The saturation field of the spin-3/2 XXZ J₁–J₂ chain with single-ion anisotropy

Each site n ∈ ℤ has a spin Sₙ of length 3/2 (ħ = 1), and

H = H₀ − h Sᶻ_total, with H₀ = Σₙ [SˣₙSˣₙ₊₁ + SʸₙSʸₙ₊₁ + 0.5 (SᶻₙSᶻₙ₊₁ + SᶻₙSᶻₙ₊₂) + SˣₙSˣₙ₊₂ + SʸₙSʸₙ₊₂ + 0.25 (Sᶻₙ)²].

Bracket h_sat, the least h at which the polarized state is a ground state.

Upper bounds are rounded up, after adding a tiny safety margin.

The polarized state has ⟨H₀⟩ = 2 × 0.5 × 9/4 + 0.25 × 9/4 = 2.8125 per site. A magnon (one spin lowered by a step) of momentum k costs h + T(k), with T(k) = −3.5 + 3 cos k + 3 cos 2k.

With u = cos k, h + T = h + 6u² + 3u − 6.5. This is h + 2.5 at k = 0 and h − 3.5 at k = π. Over all k, the largest root in h occurs at cos k = −1/4. Below it a magnon lowers the energy, so h_sat ≥ h₁ = 6.875, where h + T = 6(u + 0.25)².

For each spin let ν = s − Sᶻ and β = S⁺/√(2s). Then, summing the quadratic form over sites, H = const + β†(h + T)β + V, with

V = Σₙ [0.5 (νₙνₙ₊₁ + νₙνₙ₊₂) + (h − 2.75) νₙ(νₙ − 1)/3].

At h = 6.875, with |A|² = A†A, β†(h + T)β = Σₙ [(1/8) |2S⁺ₙ + S⁺ₙ₊₁ + 2S⁺ₙ₊₂|²]. Every part is nonnegative at h₁, so h_sat = h₁ exactly.

For comparison, H is the sum of the translates of

K = (1/2) (Sˣ₁Sˣ₂ + Sʸ₁Sʸ₂ + Sˣ₂Sˣ₃ + Sʸ₂Sʸ₃ + Sᶻ₁Sᶻ₃) + (1/4) (Sᶻ₁Sᶻ₂ + Sᶻ₂Sᶻ₃) + Sˣ₁Sˣ₃ + Sʸ₁Sʸ₃ + (1/12) [(Sᶻ₁)² + (Sᶻ₂)² + (Sᶻ₃)²] − h[(1/3) (Sᶻ₁ + Sᶻ₂ + Sᶻ₃)],

whose polarized state lies below all its states with 1, 2, 3 and 4 magnons beyond h ≈ 8.37500, 7.061, 5.708 and 4.451 respectively (no larger number needs more than the highest of these), so h_sat ≤ 8.37501. Adding to K the best terms that cancel between translates gives 6.87501.

With coupling g on (Sᶻₙ)², the cluster S₁…S₄ confirms each h₁ as h_sat to 0.00001:

g | h₁ | reached at
−0.25 | 5.875 | cos k = −1/4
0.125 | 6.625 | cos k = −1/4
0.375 | 7.125 | cos k = −1/4
0.5 | 7.375 | cos k = −1/4
0.75 | 7.875 | cos k = −1/4
1 | 8.375 | cos k = −1/4